The ¹Q terms of h¹⁴ with Coulomb repulsion on a sphere: a test of Hund's first rule by pair counting

14 electrons occupy the 22 states of one l = 5 shell, without spin–orbit coupling. With n_λ the number of pairs of orbital angular momentum λ,
H = 100 n₀ + 24 n₁ + 26 n₂ + n₃ + 4 n₄ − 11 n₅ − 5 n₆ − 16 n₇ − 5 n₈ − 14 n₉ + 21 n₁₀,
scaled and rounded from Coulomb repulsion on a sphere's surface, less its monopole part. Bound E, the lowest of the 104 ¹Q terms, and compare it with the term that Hund's rules pick.

Bounds are rounded outwards (lower ones down, upper ones up), the certificate's collected terms down, and the distance to Hund's term up. Gaps and percentages come from the printed numbers.

Hund's term ⁹Q occurs once and contains the determinant with m = 5, …, −5 up and m = 5, 4, 3 down. That has n₀ = 3/11, n₁ = 42/11, n₂ = 15/11, n₃ = 98/11, n₄ = 27/11, n₅ = 14, n₆ = 39/11, n₇ ≈ 19.80, n₈ = 51/11, n₉ ≈ 26.48 and n₁₀ = 63/11, so, from the unrounded numbers, E(⁹Q) ≈ −588.96.

Minimizing ⟨H⟩ over mean n_λ ≥ 0, under conditions that every state obeys, bounds E from below. Of the 91 pairs, spin 0 makes Y = n₁ + n₃ + n₅ + n₇ + n₉ = S(S + 1)/2 + 3·14·12/8 = 63 triplets. L = 12 fixes X = 2 n₁ + 6 n₂ + 12 n₃ + 20 n₄ + 30 n₅ + 42 n₆ + 56 n₇ + 72 n₈ + 90 n₉ + 110 n₁₀ at 156 + 14·12·30 = 5196. So E ≥ −1148.0, at n₆ = 58/5, n₇ = 63 and n₈ = 82/5. The squares of the charge and spin multipoles of rank k ≤ 10 can't be negative: G_k = 14 + 2 Σ R_k n_λ ≥ 0 and G′_k = 42 + 2 (Σ_(λ odd) − 3 Σ_(λ even)) R_k n_λ ≥ 0, with the 6j symbol R_k = 11(−1)^λ{5 5 λ; 5 5 k}. The eight holes form pairs too. In a channel of w = 2λ + 1 (singlet) or 3(2λ + 1) (triplet) states, reordering the operators counts h_λ = n_λ + w(1 − 2·14/22) ≥ 0 of them, so n₀ ≥ 3/11, n₁ ≥ 27/11, n₂ ≥ 15/11, n₃ ≥ 63/11, n₄ ≥ 27/11, n₅ ≥ 9, n₆ ≥ 39/11, n₇ ≥ 135/11, n₈ ≥ 51/11, n₉ ≥ 171/11 and n₁₀ ≥ 63/11. With v particles unpaired (the seniority), the quasi-spin Casimir gives n₀ = (14 − v)(10 − v)/44. The levels divide into 5 with v = 4, 27 with v = 6 and 72 with v = 8, so n₀ ≤ 15/11.

Each step imposes the violated condition that raises the bound most. Only the closest runners-up are named, and bounds come from the unrounded minima.
1. G₂ = 14 + (390 n₀ + 351 n₁ + 277 n₂ + 176 n₃ + 60 n₄ − 55 n₅ − 149 n₆ − 198 n₇ − 174 n₈ − 45 n₉ + 225 n₁₀)/195 is −73.5 there. Imposing G₂ ≥ 0 gives E ≥ −770.5, at n₄ ≈ 21.40, n₅ ≈ 19.65, n₆ ≈ 6.60 and n₉ ≈ 43.35. In its place, n₁₀ ≥ 63/11 would give −999.1, n₁ ≥ 27/11 would give −1049.9 and n₃ ≥ 63/11 would give −1050.7.
2. G₄ = 14 + (234 n₀ + 156 n₁ + 36 n₂ − 69 n₃ − 107 n₄ − 60 n₅ + 36 n₆ + 96 n₇ + 36 n₈ − 108 n₉ + 36 n₁₀)/117 is −53.6 there. Imposing G₄ ≥ 0 gives E ≥ −588.3, at n₃ ≈ 19.67, n₆ = 385/18, n₇ ≈ 16.62, n₉ ≈ 26.71 and n₁₀ = 119/18. In its place, n₁₀ ≥ 63/11 would give −679.2, n₁ ≥ 27/11 would give −725.4 and G′₉ (which was −34) would give −725.7.
3. G₆ = 14 + (13260 n₀ + 3978 n₁ − 5066 n₂ − 5032 n₃ + 2040 n₄ + 5015 n₅ − 1271 n₆ − 4878 n₇ + 4614 n₈ − 1665 n₉ + 225 n₁₀)/6630 is −23.7 there. Imposing G₆ ≥ 0 gives E ≥ −559.9, at n₁ ≈ 10.36, n₃ ≈ 4.63, n₅ = 59/18, n₆ = 28, n₇ ≈ 5.32 and n₉ ≈ 39.42. In its place, n₅ ≥ 9 would give −564.6.
4. Imposing n₀ ≥ 3/11 gives E ≥ −543.9, at n₀ = 3/11, n₁ ≈ 9.94, n₃ ≈ 4.86, n₅ ≈ 3.26, n₆ = 305/11, n₇ ≈ 5.55 and n₉ ≈ 39.38. In its place, n₁₀ ≥ 63/11 would give −551.0.
5. Imposing n₁₀ ≥ 63/11 gives E ≥ −535.1, at n₀ = 3/11, n₁ ≈ 4.55, n₃ ≈ 8.35, n₅ ≈ 10.51, n₆ = 22, n₇ ≈ 10.16, n₉ ≈ 29.43 and n₁₀ = 63/11. In its place, G₁₀ (which was −4.7) would give −536.9.
6. Imposing n₂ ≥ 15/11 gives E ≥ −528.9, at n₀ = 3/11, n₁ ≈ 3.99, n₂ = 15/11, n₃ ≈ 7.26, n₅ ≈ 11.55, n₆ = 227/11, n₇ ≈ 10.85, n₉ ≈ 29.35 and n₁₀ = 63/11. In its place, n₄ ≥ 27/11 would give −533.1.
7. Imposing n₄ ≥ 27/11 gives E ≥ −526.9, at n₀ = 3/11, n₁ ≈ 4.03, n₂ = 15/11, n₃ ≈ 6.23, n₄ = 27/11, n₅ ≈ 10.75, n₆ = 200/11, n₇ ≈ 12.90, n₉ ≈ 29.08 and n₁₀ = 63/11. In its place, G′₇ (which was −15) would give −527.1.
8. G′₃ = 42 + (2730 n₀ − 728 n₁ + 1232 n₂ − 43 n₃ − 805 n₄ + 420 n₅ − 1036 n₆ + 56 n₇ + 924 n₈ − 420 n₉ − 900 n₁₀)/455 is −32.1 there. Imposing G′₃ ≥ 0 gives E ≥ −525.9, at n₀ = 3/11, n₁ ≈ 2.41, n₂ = 15/11, n₃ ≈ 10.87, n₄ = 27/11, n₅ ≈ 9.49, n₆ ≈ 11.70, n₇ ≈ 14.41, n₈ ≈ 6.48, n₉ ≈ 25.82 and n₁₀ = 63/11. In its place, G₅ (which was −17) would give −526.1.
9. Imposing n₁ ≥ 27/11 gives E ≥ −525.5, at n₀ = 3/11, n₁ = 27/11, n₂ = 15/11, n₃ ≈ 10.75, n₄ = 27/11, n₅ ≈ 9.62, n₆ ≈ 11.71, n₇ ≈ 14.34, n₈ ≈ 6.47, n₉ ≈ 25.84 and n₁₀ = 63/11.
Now all 31 hold. For a certificate, subtract the conditions with rounded multipliers, collect terms, and give all 91 pairs the lowest coefficient:
H ≥ H − 10.337 G₂ − 2.7201 G₄ − 66.752 h₀ − 7.7519 h₁₀ − 5.0914 h₂ − 0.44184 h₄ − 0.48413 G′₃ − 8.9673 h₁ + 10.605 (Y − 63) + 0.02534 (X − 5196)
≥ −910.275 + 4.229 n₀ + 4.229 n₁ + 4.228 n₂ + 4.229 n₃ + 4.228 n₄ + 4.228 n₅ + 4.228 n₆ + 4.228 n₇ + 4.228 n₈ + 4.228 n₉ + 4.228 n₁₀
≥ −910.275 + 91·4.228 ≥ −525.6. The unrounded certificate, which isn't printed, proves the stronger −525.5.

The best ¹Q vector in 1,686 determinants, with n_λ ≈ 0.32, 3.37, 1.82, 7.89, 3.87, 12.20, 6.65, 16.62, 8.41, 22.92, 6.92, gives E ≤ −467.5. Its excess of 58.1 over −525.6 comes from the certificate's terms (multiplier times value in the unrounded state), led by 10.337·1.39 for G₂ (25%), 2.7201·4.49 for G₄ (21%), 7.7519·1.20 for h₁₀ (16%), 8.9673·0.915 for h₁ (14%) and 0.48413·16.2 for G′₃ (13%). The linear program (9 ms) leaves a gap of 48% of 121.5, that vector's distance to ⁹Q. For O cubic in the fermion operators, O†O + OO† ≥ 0 has no three-body part. These T1 and T2 conditions (0.2 s) raise the bound to −493.6 (gap 21%).
So 95.3 ≤ E − E(⁹Q) ≤ 121.5, with the lower bound from the run with T1 and T2, whose own certificate isn't printed. The ¹Q terms obey Hund's first rule, as is proved from step 2 on.

Lower and upper bounds on the lowest term of each of these types, measured from ⁹Q:
term | how many | linear program | + T1, T2 | at most
¹L | 132 | 65.5 | 97.4 | 122.8
¹M | 114 | 65.1 | 96.4 | 127.4
¹N | 123 | 64.6 | 95.6 | 121.7
¹O | 101 | 64.0 | 95.2 | 127.1
¹Q | 104 | 63.4 | 95.3 | 121.5
¹R | 82 | 63.0 | 95.3 | 121.7
¹T | 80 | 63.1 | 95.4 | 118.5
¹U | 59 | 63.5 | 95.6 | 121.3
¹V | 57 | 64.1 | 95.8 | 119.7